Two-sided bounds on the detachment energies of HSiSi⁻

HSiSi⁻ is linear, in the order H–Si–Si′ along z. It has Si–H = 1.52 Å and Si–Si′ = 2.08 Å. Ĥ is the Coulomb Hamiltonian of 10 electrons (20 more are frozen) in 9 orbitals: 7σ² 8σ² 9σ² 3π⁴ of Hartree–Fock (RHF) in aug-cc-pVDZ, and the 4 virtual combinations closest to the STO-3G space. Its rounded integrals define a finite-basis problem, not the continuum one. Energies are in eV, with totals counted from E(RHF) = −578.363 Eh. The Fock levels are 7σ −13.84 (54% on Si), 8σ −10.22 (35% on H), 9σ −4.49 (68% on Si′), 3π −2.06 (56% on Si), 4π 10.58 (56% on Si′), 10σ 11.61 (38% on Si′) and 11σ 23.11 (55% on Si). Percentages are uncertified weights of orbitals on atoms and, below, of vectors in excitations i → a of the RHF determinant (only the largest are listed).

ψ is the lowest of 1436 ¹A₁ states (in C₂v). Bound the vertical detachment energies I₁ ≤ I₂ ≤ …, counted within each symmetry, to ²B₂ and ²A₁ states of HSiSi in the same orbitals, with trial spaces of up to n + 1 holes and n particles (1h, 2h1p, …) and sharp floors under higher levels. Bounds are rounded outwards. Widths are taken from the printed bounds; other table entries, intermediate steps and diagnostics use unrounded values.

As exceptions, the intervals for I + ε and comparisons between bounds come from the printed numbers. In the tables, the Ritz value θ₁ is an upper bound, and so is rounded up.

A converged Temple bound fixes ψ's energy at −2.1385. Counted from there, Ritz values θ_j are upper bounds on I_j. Let W be the Gram matrix of their residuals, with W₁₁ = σ₁². Let β_m be level m + 1, rounded down after an untimed diagonalization and proved by a Cholesky factorization, so that I_(m+1) ≥ β_m. If θ_m < β_m, the eigenvalues of the m×m matrix θ_j δ_jk − W_jk/√((β_m − θ_j)(β_m − θ_k)) are lower bounds on I₁ to I_m (Lehmann; Temple for m = 1).

²B₂ has 2200 states, beginning with 91% 3π hole, 91% 3π² → 4π, 94% 3π² → 4π and 91% 3π² → 4π, and β₁ = 6.84, β₂ = 7.69 and β₃ = 8.35. The bare 3π hole has θ = 2.060 + 2.139, and 9.5% of its variance is from 2h1p terms; its largest part is 16% 3π³ → 4π². At 4h3p, θ₁ = 2.249, θ₂ = 6.898, W₁₁ = 3.625, W₂₂ = 2.314 and |W₁₂| = 0.1072. Temple gives I₁ ≥ 2.249 − 3.625/(6.84 − 2.249) ≈ 1.45. For m = 2 the diagonal is 2.249 − 3.625/5.441 = 1.58 and 6.898 − 2.314/0.792 = 3.98, and the coupling 0.1072/√(5.441×0.792) = 0.0516, so I₁ ≥ 1.58 and I₂ ≥ 3.97.
space | size | ms | θ₁ | σ₁ | I₁ ≥ (m = 1) | I₁ ≥ (m = 2) | I₁ ≥ (m = 3) | I₂ without β₁
1h | 1 | 8 | 4.20 | 7.25 | −15.69 | – | – | –
2h1p | 26 | 17 | 3.93 | 6.91 | −12.47 | – | – | ≤ 8.23
3h2p | 200 | 20 | 2.31 | 2.44 | 0.98 | – | – | ≤ 7.84
4h3p | 725 | 90 | 2.25 | 1.90 | 1.45 | 1.58 | 1.65 | [4.76, 6.90]
5h4p | 1475 | 690 | 2.176 | 0.483 | 2.125 | 2.133 | 2.137 | [6.26, 6.87]
6h5p | 2000 | 1900 | 2.1731 | 0.245 | 2.1601 | 2.1621 | 2.1633 | [6.829, 6.848]
At 4h3p, m = 3 is 1.3 times as tight as Temple.

²A₁ has 2308 states, beginning with 85% 9σ hole, 54% 9σ 3π → 4π, 80% 3π² → 10σ and 50% 3π² → 10σ, and β₁ = 7.90, β₂ = 8.80 and β₃ = 8.92. The bare 9σ hole has θ = 4.493 + 2.139, and 28% of its variance is from 2h1p terms; its largest part is 25% 9σ 3π² → 4π². At 3h2p, Temple gives I₁ ≥ 4.063 − 3.219²/(7.90 − 4.063) ≈ 1.36.
space | size | ms | θ₁ | σ₁ | I₁ ≥ (m = 1) | I₁ ≥ (m = 2) | I₁ ≥ (m = 3)
1h | 3 | 15 | 6.64 | 8.22 | −46.62 | – | –
2h1p | 37 | 14 | 5.56 | 6.80 | −14.17 | – | –
3h2p | 229 | 18 | 4.07 | 3.22 | 1.36 | −237 | –
4h3p | 767 | 71 | 3.90 | 2.17 | 2.72 | 2.40 | −40.04
5h4p | 1541 | 750 | 3.81 | 0.765 | 3.65 | 3.67 | 1.71
6h5p | 2079 | 1900 | 3.795 | 0.388 | 3.757 | 3.764 | 3.765
At 6h5p, m = 3 is 1.3 times as tight as Temple. At 3h2p, m = 2 is 89 times looser than Temple.

The best bounds, including those from β, compare with Koopmans' theorem (ε is the Fock level, as rounded) as follows, for the distinct tabulated levels enclosed to within 2 eV:
state | largest part | I | width/I | Koopmans' −ε | I + ε
1 ²B₂ | 91% 3π hole | [2.1633, 2.1731] | 0.45% | 2.06 | [0.1033, 0.1131]
1 ²A₁ | 85% 9σ hole | [3.765, 3.795] | 0.79% | 4.49 | [−0.725, −0.695]
2 ²B₂ | 91% 3π² → 4π | [6.84, 6.848] | 0.12% | – | –